The lowest Fᵉ level of three bosons on a centre of charge 18, by projecting the repulsion

Three identical spinless bosons of unit mass and charge −1 move around a fixed charge Z = 18. In the continuum and in atomic units, H = Σᵢ(pᵢ²/2 − 18/rᵢ) + Σᵢ<ⱼ 1/rᵢⱼ. The sector Fᵉ has L = 3 and even parity, with multiplets at E₁ ≤ E₂ ≤ …. Enclose E₁.

Bounds and ranges are rounded outwards (lower ends down, upper ends up), with the blocks' levels rounded down. The shares kept and each step's gap come from the printed numbers.

Without repulsion the orbitals lie at −162/n², and Fᵉ begins with 1s2p4f at −212.625; 1s2p5f at −208.98. So E₁ ≥ −212.625. As Z → ∞ the lowest level becomes 1s2p4f. The hydrogenic Slater integrals of 1s2p4f, in units of Z, are F⁰ = 59/243, G¹ = 112/2187 for 1s2p; F⁰ = 122069/1953125, G³ = 704/48828125 for 1s4f; F⁰ = 14713/236196, F² = 4085/413343, G² = 4784/1594323, G⁴ = 1040/531441 for 2p4f.

For a projector P on pair functions, Cauchy–Schwarz gives 1/r₁₂ ≥ P(P r₁₂ P)⁻¹P (Bazley). With a single function this replaces ⟨1/r₁₂⟩ by 1/⟨r₁₂⟩. At Z = 18 the three pairs of 1s2p4f Fᵉ are:
pair | number | ⟨1/r₁₂⟩ | ⟨r₁₂⟩ | share kept
1s2p P° | 1 | F⁰ + G¹/3 = 4.678 | 0.2838 | 75%
1s4f F° | 1 | F⁰ + G³/7 = 1.125 | 1.003 | 89%
2p4f Fᵉ | 1 | F⁰ − F²/5 − 3G²/35 + G⁴/21 = 1.083 | 1.041 | 89%
Summed over pairs, that keeps 5.48 of a repulsion of 6.89.

Let P cover all pairs from 1s, 2p, 4f, so that a boson outside this set feels no repulsion. Lower all omitted orbitals of each l to the first of them, written for instance ≥5f (Fox). This comparison Hamiltonian splits into blocks. The inner block, with all three in the set, has one state, at −207.145. The others have infinitely degenerate levels. Here are the lowest few, one for each symmetry of the core, which is named by its largest component:
1s2p P° + ≥5f: −198.977 − 162/25 ≥ −205.457
1s + ≥3d, ≥3d: −162.000 − 162/9 − 162/9 ≥ −198.000
1s4f F° + ≥3p: −171.129 − 162/9 ≥ −189.129
No such block undercuts −207.145, so E₁ ≥ −207.145.

Next we add hydrogenic shells or compact orbitals r^(l+j) exp(−14.4r), j = 0, 1, …, whose one-boson levels are also replaced by lower bounds. Compact (1,1) means one s and one p in all. At each step E₁ lies above the lesser of the two block columns, and below full CI in the same orbitals, all verified in interval arithmetic. Gaps are relative to 6.615, the best CI energy's rise above −212.625, and times leave out the integrals and the other moves.
step | added | states | inner block's lowest level | lowest other block | CI | gap | seconds | other moves tried, and their gaps
1 | 1s, 2p, 4f | 1 | −207.145 | P° + ≥5f at −205.457 | −205.739 | 21% | 0.03 | –
2 | compact (1,1) | 4 | −206.522 | P° + ≥5f at −204.830 | −205.847 | 10% | 0.01 | 3p, 5f: 15%
3 | compact (2,2,1) | 30 | −206.319 | P° + ≥5f at −204.628 | −205.890 | 6.5% | 0.02 | 3p, 5f: 7.1%
4 | 3p, 5f | 77 | −206.258 | P° + ≥6f at −202.643 | −205.984 | 4.1% | 0.02 | compact (3,3,2,1): 5.2%
5 | compact (3,3,2,1) | 264 | −206.191 | P° + ≥6f at −202.593 | −205.989 | 3.1% | 0.08 | 4p, 6f: 3.7%
6 | compact (5,4,3,2) | 655 | −206.144 | P° + ≥6f at −202.564 | −205.994 | 2.3% | 0.08 | 4p, 6f: 2.7%
7 | compact (7,6,5,4,3) | 3519 | −206.081 | P° + ≥6f at −202.533 | −206.004 | 1.2% | 0.3 | 4p, 6f: 2.0%
8 | 4p, 6f | 4460 | −206.078 | P° + ≥7f at −201.340 | −206.008 | 1.1% | 0.3 | –
9 | 5p, 7f | 5532 | −206.076 | P° + ≥8f at −200.565 | −206.010 | 1.0% | 0.3 | –
Thus −206.076 ≤ E₁ ≤ −206.010, from step 9.

These diagnostics are uncertified, and use unrounded values. The last CI state's repulsion of 6.34 comes mainly from the pair symmetries below. The fourth column is the share that the projection misses in each step's own CI state. The last is how far the lowest inner level, whichever state that then is, falls if this symmetry's repulsion is dropped.
symmetry | pairs | repulsion | missed at steps 1–9 | fall
P° | 1.00 | 4.36 | 25%, 7.1%, 3.8%, 3.7%, 2.6%, 1.9%, 1.2%, 1.2%, 1.2% | 4.46
F° | 1.00 | 1.01 | 11%, 11%, 11%, 4.6%, 2.5%, 1.2%, 0.20%, 0.13%, 0.11% | 1.04
Fᵉ | 1.00 | 0.972 | 11%, 11%, 11%, 5.0%, 3.8%, 2.7%, 0.70%, 0.64%, 0.62% | 0.990
In all 0.061 is missed, 88% of it in P° pairs, against a last gap of 0.066. Traces aside, the CI state (in brackets, the inner block's) has 1.000 (1.000) s, 1.000 (1.000) p and 1.000 (1.000) f bosons, and in unscreened orbitals it includes 96.7% (96.8%) 1s2p4f, 2.5% (2.4%) 1s2p5f and 0.33% (0.31%) 1s3p4f.

A core with L = 0 and even parity can't couple with a free boson to Fᵉ. The Fᵉ continuum starts at the lowest P° level of two bosons, which a separate calculation puts in [−197.979, −197.977]. So E₁ is bound by 8.031 to 8.099. With the inner block's next level in place of its lowest, the lower bound on E₂ first clears −206.010 at step 1, with −205.457, and reaches −203.182 at step 9, which proves E₂ − E₁ ≥ 2.828.

Beyond first order, Δ = E₁ + (21/32)Z² − 0.38252Z lies in [−0.337, −0.270]. Projection and CI at other charges give:
Z = 6 (1s, 2p–3p, 3d, 4f–7f + 25 compact): E₁ in [−21.613, −21.599], Δ in [−0.284, −0.269]
Z = 10 (1s, 2p–5p, 4f–7f + 25 compact): E₁ in [−62.102, −62.070], Δ in [−0.303, −0.270]